4 fermions (2 up, 2 down) with Coulomb and linear forces in 2D

In the 2D continuum (ħ = 1), 4 fermions (2 up, 2 down) have H = Σ pᵢ²/2 + Σ (−1/rᵢⱼ + rᵢⱼ/10), with 6 pairs. Bound the lowest energy E at zero total momentum.

Final and intermediate bounds are rounded outwards (lower ones down, upper ones up), with their coefficients rounded in the safe direction. Gaps come from the printed numbers.

1. Hall and Post's identity. At zero total momentum Σ pᵢ² = Σ (pᵢ − pⱼ)²/4, so H is 1/2 of a sum over pairs of h = −∇² − 2/r + r/5. Total spin at least 0 makes at least 3·4·2/8 = 3 of the 6 pairs triplets on average, and those are odd in r. Odd levels lie higher, so that least number is the worst case.

2. A Coulomb envelope. Positive powers of r are convex in 1/r, so they lie above their tangents, and −∇² − g/r ≥ −g²/(2ℓ + 1)² at angular momentum ℓ.
Touching at r = 0.2, h ≥ −∇² + 0.08 − 2.008/r ≥ 0.08 − 2.008²/1 ≥ −3.9521 for even pairs.
Touching at r = 2, h ≥ −∇² + 0.8 − 2.8/r ≥ 0.8 − 2.8²/9 ≥ −0.0712 for odd pairs.
So E ≥ (3/2)(−3.9521) + (3/2)(−0.0712) ≥ −6.035.

3. Local energies. If φu > 0 and Q = r(h − ε)(φu)/φ ≥ 0, then h ≥ ε at that angular momentum, by Barta's inequality. The polynomial u is the series solution of Q = 0, cut off and rounded down.
Even pairs are lowest at ℓ = 0.
ε = −3.920, φ = exp(−2.2r): Q = −ru″ − (1 − 4.4r)u′ + (0.2 − 0.92r + 0.2r²)u.
Then u = 1 + 0.2r gives Q ≥ 0.016r² + 0.04r³ ≥ 0.
Odd pairs are lowest at ℓ = 1.
ε = −0.01, φ = r·exp(−1.1r): Q = −ru″ − (3 − 2.2r)u′ + (1.3 − 1.2r + 0.2r²)u.
Then u = 1 + 0.43r gives Q ≥ 0.01 + 0.305r − 0.316r² + 0.086r³ ≥ 0, as 0.316² ≤ 4·0.305·0.086.
ε = 0.024, φ = r·exp(−1.3r): Q = −ru″ − (3 − 2.6r)u′ + (1.9 − 1.714r + 0.2r²)u.
Then u = 1 + 0.6333r + 0.1419r² gives Q ≥ 0.0001 + 0.00065r + 0.12201r² − 0.11656r³ + 0.02838r⁴ ≥ 0, as 0.11656² ≤ 4·0.12201·0.02838.
The first polynomials give E ≥ (3/2)(−3.920) + (3/2)(−0.01) = −5.895, and the last E ≥ (3/2)(−3.920) + (3/2)·0.024 = −5.844.

4. A trial state. Fill the unit oscillator's orbitals, labelled by right and left circular quanta: (0,0) (1,0) for both spins. The pair distribution follows from the form factors ⟨a|e^(ik·r)|b⟩, quoted without e^(−x/2), where x = k²/2. Each mode contributes the Laguerre polynomial Lₙ(y) on the diagonal, and the squared modulus (m!/n!)y^(n−m)[Lₘ^(n−m)(y)]² between m < n quanta, with y = x/2. The squared form factors between different orbitals are x/2 for (0,0)(1,0).
The diagonal form factors sum to 4 − x, whose square is 16 − 8x + x².
Exchange removes the sum of all squared moduli, 2 + x²/4 (each spin).
Halving the rest, Σ⟨e^(ik·rᵢⱼ)⟩ = (6 − 4x + x²/4)e^(−x). By Fourier transformation, xʲe^(−x) adds to ⟨rˢ⟩ the Gaussian's value times (−s/2)(1 − s/2)…(j − 1 − s/2).
In Σ⟨1/rᵢⱼ⟩ the powers of x count as 1, 1/2, 3/4 times √(π/2), which gives (6 − 2 + 3/16)·√(π/2) ≥ 5.2482.
In Σ⟨rᵢⱼ⟩ the powers of x count as 1, −1/2, −1/4 times √(π/2), which gives (6 + 2 − 1/16)·√(π/2) ≤ 9.9482.
No particle can lose a quantum, so the centre of mass is in its ground state, and the relative motion has the oscillator energy 2 + 3 = 5, half of it kinetic.

5. The upper bound. Stretching that state by t gives ⟨H⟩ ≤ 5/(2t²) − 5.2482/t + 0.99482t. At t = 0.84, E ≤ −1.869.

Result: −5.844 ≤ E ≤ −1.869. Relative to the trial state's kinetic energy, (5/2)/0.84² ≈ 3.54, the gaps are 118% (Coulomb envelope), 114% (first polynomial) and 112% (last polynomial). The pair's numerical solution, which guided each ε, would give −5.786 (uncertified).

Second case. 4 fermions (2 up, 2 down) have H = Σ pᵢ²/2 + Σ (−1/rᵢⱼ + rᵢⱼ/4), with 6 pairs.

1. Hall and Post's identity. At zero total momentum Σ pᵢ² = Σ (pᵢ − pⱼ)²/4, so H is 1/2 of a sum over pairs of h = −∇² − 2/r + r/2. Total spin at least 0 makes at least 3·4·2/8 = 3 of the 6 pairs triplets on average, and those are odd in r.

2. A Coulomb envelope.
Touching at r = 0.2, h ≥ −∇² + 0.2 − 2.02/r ≥ 0.2 − 2.02²/1 ≥ −3.881 for even pairs.
Touching at r = 1.5, h ≥ −∇² + 1.5 − 3.125/r ≥ 1.5 − 3.125²/9 ≥ 0.414 for odd pairs.
So E ≥ (3/2)(−3.881) + (3/2)·0.414 ≥ −5.21.

3. Local energies.
Even pairs are lowest at ℓ = 0.
ε = −3.80, φ = exp(−2.4r): Q = −ru″ − (1 − 4.8r)u′ + (0.4 − 1.96r + 0.5r²)u.
Then u = 1 + 0.4r gives Q ≥ 0.12r − 0.284r² + 0.2r³ ≥ 0, as 0.284² ≤ 4·0.12·0.2.
ε = −3.765, φ = exp(−2.6r): Q = −ru″ − (1 − 5.2r)u′ + (0.6 − 2.995r + 0.5r²)u.
Then u = 1 + 0.6r + 0.12r² gives Q ≥ 0.005r + 0.023r² − 0.0594r³ + 0.06r⁴ ≥ 0, as 0.0594² ≤ 4·0.023·0.06.
Odd pairs are lowest at ℓ = 1.
ε = 0.50, φ = r·exp(−1.3r): Q = −ru″ − (3 − 2.6r)u′ + (1.9 − 2.19r + 0.5r²)u.
Then u = 1 + 0.63r gives Q ≥ 0.01 + 0.645r − 0.880r² + 0.315r³ ≥ 0, as 0.880² ≤ 4·0.645·0.315.
ε = 0.57, φ = r·exp(−1.6r): Q = −ru″ − (3 − 3.2r)u′ + (2.8 − 3.13r + 0.5r²)u.
Then u = 1 + 0.933r + 0.308r² gives Q ≥ 0.001 + 0.004r + 0.4133r² − 0.4976r³ + 0.154r⁴ ≥ 0, as 0.4976² ≤ 4·0.4133·0.154.
ε = 0.594, φ = r·exp(−1.9r): Q = −ru″ − (3 − 3.8r)u′ + (3.7 − 4.204r + 0.5r²)u.
Then u = 1 + 1.233r + 0.6304r² + 0.1626r³ gives Q ≥ 0.001 + 0.0003r + 0.000988r² + 0.42155r³ − 0.36838r⁴ + 0.0813r⁵ ≥ 0, as 0.36838² ≤ 4·0.42155·0.0813.
The first polynomials give E ≥ (3/2)(−3.80) + (3/2)·0.50 = −4.95, and the last E ≥ (3/2)(−3.765) + (3/2)·0.594 ≥ −4.76.

4. A trial state. As in the last case.

5. The upper bound. Stretching that state by t gives ⟨H⟩ ≤ 5/(2t²) − 5.2482/t + 2.4871t. At t = 0.75, E ≤ −0.68.

Result: −4.76 ≤ E ≤ −0.68. Relative to the trial state's kinetic energy, (5/2)/0.75² ≈ 4.44, the gaps are 102% (Coulomb envelope), 96.2% (first polynomial) and 91.9% (last polynomial). The pair's numerical solution would give −4.70 (uncertified).